Is the CCSD density matrix that of any state? HBCH⁻ with B–C at 1.6 Å, (10e, 10o)

The model geometry is linear, with these bond lengths in Å: B–C 1.33; B–H1 1.20; C–H2 1.08. From there B–C is set to 1.6 Å, the pieces moving rigidly. H is the Coulomb Hamiltonian of 10 electrons in the 10 natural orbitals of a ¹A₁ CASSCF/def2-SVP solution, with 2 inner orbitals (2 a₁) kept full. This finite model is defined by its integrals in double precision, and its lower bounds say nothing about the continuum.

Orbitals (C2v labels; main atomic weights):
1 (a₁): σ(B–H1); H1 1s 44%, B 2p 23%, B 2s 21%
2 (a₁): σ(C–H2); H2 1s 40%, C 2s 28%, C 2p 18%
3 (a₁): σ(B–C); C 2p 32%, C 2s 24%, B 2p 24%
4 (b₁), 5 (b₂): π(B–C); C 2p 57%, B 2p 42%
6 (b₁), 7 (b₂): π*(B–C); B 2p 55%, C 2p 43%
8 (a₁): σ*(B–C, B–H1); B 2s 44%, C 2s 31%
9 (a₁): σ*(C–H2); H2 1s 40%, C 2p 25%, C 2s 11%
10 (a₁): σ*(B–C, B–H1); B 2p 42%, H1 1s 30%

The determinant Φ with occupations |2222200000⟩ lies at −63.4777 hartree. E is H's lowest singlet eigenvalue, in millihartree (mEh) from there, and −E will be called the correlation energy. Which positivity conditions do the CCSD moments break, and does that take the CCSD energy below E?

Energy bounds are rounded outwards (lower ones down, upper ones up), and the Hartree–Fock, MP2, CCSD and CCSD(T) energies towards E. The bounds' gaps, and the percentages that follow, come from the printed numbers.

⟨H⟩ is linear in the one- and two-electron density matrices (the moments), so its minimum under conditions that every state obeys is a lower bound, here certified in interval arithmetic. The minimizing moments are called the optimum. With annihilators a, occupations n = a†a and their total N, ⟨B†B⟩ ≥ 0 for any linear combination B of monomials aa (D), a†a† (Q) or a†a (G). For aaa (T1) or a†aa (T2), the three-electron terms cancel in ⟨B†B + BB†⟩ ≥ 0. The moments are spin-invariant, and obey the sum rules ⟨X(N − 10)⟩ = ⟨XS_z⟩ = 0 for X = 1 or a†a.

Full CI (5,180 ¹A₁ functions) gives a state Ψ with the leading weights |2222200000⟩ 0.861, |2221111000⟩ 0.026, |2220220000⟩ 0.026, |2222002000⟩ 0.026, |2211210100⟩ 0.0097, |2212101100⟩ 0.0097. Ψ proves E ≤ −160.310 and is numerically exact, so a lower bound's gap to that is its own slack. MP2, CCSD (iterated from the CISD amplitudes) and CCSD(T) are floating-point values for the same H, on the restricted Hartree–Fock solution that Φ relaxes to. Its HOMO–LUMO gap is 0.51 hartree. In mEh from Φ, it lies at −0.107, MP2 at −144.988, CCSD at −157.188 and CCSD(T) at −157.987.

The CCSD moments are symmetrized matrix elements between its left (Λ) and right states. They obey the sum rules and give its energy, but since the two states differ, squares need not be positive. Like the optima, they are uncertified. In this selection, n with no arrow counts both spins, and S is an orbital's spin.
rounded mean of | Ψ | CCSD | DQG+T1+T2 | DQG
n₁ | 1.979 | 1.979 | 1.978 | 1.970
n₂ | 1.977 | 1.977 | 1.976 | 1.968
n₃ | 1.962 | 1.965 | 1.961 | 1.955
n₄, n₅ | 1.892 | 1.898 | 1.888 | 1.875
n₆, n₇ | 0.107 | 0.101 | 0.111 | 0.124
n₈ | 0.048 | 0.045 | 0.049 | 0.060
n₉ | 0.022 | 0.021 | 0.022 | 0.031
n₁₀ | 0.014 | 0.014 | 0.014 | 0.019
a†₆↑a†₆↓a₄↓a₄↑ | −0.166 | −0.164 | −0.168 | −0.166
a†₈↑a†₈↓a₃↓a₃↑ | −0.057 | −0.057 | −0.058 | −0.045
a†₉↑a†₉↓a₂↓a₂↑ | −0.057 | −0.057 | −0.057 | −0.069
S₄·S₆ | −0.016 | −0.013 | −0.015 | −0.018
S₄·S₅ | −0.015 | −0.017 | −0.017 | −0.023

An eigenvalue is the least value of a condition's mean square over B with coefficients of norm 1. For the CCSD moments:
condition | eigenvalue | its operator B
D | −0.00086 | 0.70 a₆↓a₆↑ − 0.70 a₇↓a₇↑ + 0.11 a₄↓a₄↑ − 0.11 a₅↓a₅↑
Q | −0.00084 | 0.70 a†₄↑a†₄↓ − 0.70 a†₅↑a†₅↓ + 0.11 a†₆↑a†₆↓ − 0.11 a†₇↑a†₇↓
G | −0.00057 | 0.70 a†₄↑a₆↓ + 0.70 a†₅↑a₇↓ + …
T1 | above −10⁻⁵ | –
T2 | −0.00073 | 0.50 n₆↑a₄↑ + 0.38 n₆↓a₄↑ − 0.31 a†₇↑a₆↑a₅↑ − 0.25 a†₇↓a₆↓a₅↑ − 0.24 a†₄↓a₆↓a₆↑ + …

CCSD violates D, for example on orbitals 4, 5 [π(B–C)] and 6, 7 [π*(B–C)]. Take B₁ = a₅↓a₄↑, B₂ = a₅↑a₄↓ and B₃ = a₇↓a₆↑.
rounded mean of | Ψ | CCSD
B₁†B₁ = n₄↑n₅↓ | 0.9087 | 0.9103
B₂†B₂ = n₄↓n₅↑ | 0.9087 | 0.9103
B₃†B₃ = n₆↑n₇↓ | 0.0163 | 0.0124
B₁†B₂ = a†₄↑a†₅↓a₅↑a₄↓ | −0.0103 | −0.0113
B₁†B₃ = a†₄↑a†₅↓a₇↓a₆↑ | 0.0967 | 0.0915
B₂†B₃ = a†₄↓a†₅↑a₇↓a₆↑ | −0.0552 | −0.0589
For B = 2B₁ − B₂ − 18B₃, the last column gives ⟨B†B⟩ = 4×0.9103 + 0.9103 + 324×0.0124 + 4×0.0113 − 72×0.0915 − 36×0.0589 = −0.0941, against 0.9163 in Ψ.

CCSD violates Q, for example on orbitals 4, 5 [π(B–C)] and 6, 7 [π*(B–C)]. Take B₁ = a†₆↑a†₇↓, B₂ = a†₆↓a†₇↑ and B₃ = a†₄↑a†₅↓.
rounded mean of | Ψ | CCSD
B₁†B₁ = (1−n₆↑)(1−n₇↓) = 1 − n₆↑ − n₇↓ + n₆↑n₇↓ | 0.9092 | 0.9109
B₂†B₂ = (1−n₆↓)(1−n₇↑) = 1 − n₆↓ − n₇↑ + n₆↓n₇↑ | 0.9092 | 0.9109
B₃†B₃ = (1−n₄↑)(1−n₅↓) = 1 − n₄↑ − n₅↓ + n₄↑n₅↓ | 0.0163 | 0.0124
B₁†B₂ = a₇↓a₆↑a†₆↓a†₇↑ = a†₆↓a†₇↑a₇↓a₆↑ | −0.0103 | −0.0113
B₁†B₃ = a₇↓a₆↑a†₄↑a†₅↓ = a†₄↑a†₅↓a₇↓a₆↑ | 0.0967 | 0.0915
B₂†B₃ = a₇↑a₆↓a†₄↑a†₅↓ = a†₄↑a†₅↓a₇↑a₆↓ | −0.0552 | −0.0589
For B = 2B₁ − B₂ − 18B₃, the last column gives ⟨B†B⟩ = 4×0.9109 + 0.9109 + 324×0.0124 + 4×0.0113 − 72×0.0915 − 36×0.0589 = −0.0911, against 0.9188 in Ψ.

CCSD violates G, for example on orbitals 4, 5 [π(B–C)] and 6, 7 [π*(B–C)]. Take B₁ = a†₆↑a₅↓ and B₂ = a†₄↑a₇↓.
rounded mean of | Ψ | CCSD
B₁†B₁ = n₅↓(1−n₆↑) = n₅↓ − n₅↓n₆↑ | 0.90616 | 0.90718
B₂†B₂ = (1−n₄↑)n₇↓ = n₇↓ − n₄↑n₇↓ | 0.01353 | 0.00895
B₁†B₂ = a†₅↓a₆↑a†₄↑a₇↓ = −a†₄↑a†₅↓a₇↓a₆↑ | −0.09665 | −0.09149
In the last column the cross term's size exceeds the Cauchy–Schwarz limit √(0.90718×0.00895) = 0.09011. For B = B₁ + 9B₂, ⟨B†B⟩ = 0.90718 + 81×0.00895 − 18×0.09149 = −0.01469, against 0.26239 in Ψ.

The lower bounds L are:
conditions | L | gap over −E | seconds
DQ | −2736.200 | 1607% | 0.7
DQG | −187.179 | 17% | 1.0
DQG+T1 | −171.276 | 6.8% | 2.2
DQG+T1+T2 | −162.074 | 1.1% | 15
Each comes with an identity ⟨H⟩ − L = a sum of squares, which holds for any moments that obey the sum rules. Split by condition, the certificates found give, in mEh:
certificate | moments | D | Q | G | T1 | T2 | rounding | ⟨H⟩ − L
DQ | Ψ | 1254.191 | 1321.698 | – | – | – | 0.001 | 2575.890
DQ | CCSD | 1255.481 | 1323.531 | – | – | – | 0.000 | 2579.012
DQG | Ψ | 2.468 | 4.789 | 19.611 | – | – | 0.001 | 26.869
DQG | CCSD | 2.368 | 4.834 | 22.789 | – | – | 0.000 | 29.991
DQG+T1 | Ψ | 0.465 | 0.273 | 4.172 | 6.054 | – | 0.002 | 10.966
DQG+T1 | CCSD | 0.183 | 0.108 | 8.206 | 5.591 | – | 0.000 | 14.088
DQG+T1+T2 | Ψ | 0.014 | 0.035 | 0.586 | 0.000 | 1.127 | 0.002 | 1.764
DQG+T1+T2 | CCSD | 0.021 | 0.000 | 2.970 | 0.000 | 1.894 | 0.001 | 4.886

CCSD is at least 3.122 mEh above E (about 1.9% of −E), although no state has its moments. CCSD(T) is at least 2.323 mEh above E (about 1.4% of −E). MP2 is at least 15.322 mEh above E (about 9.6% of −E).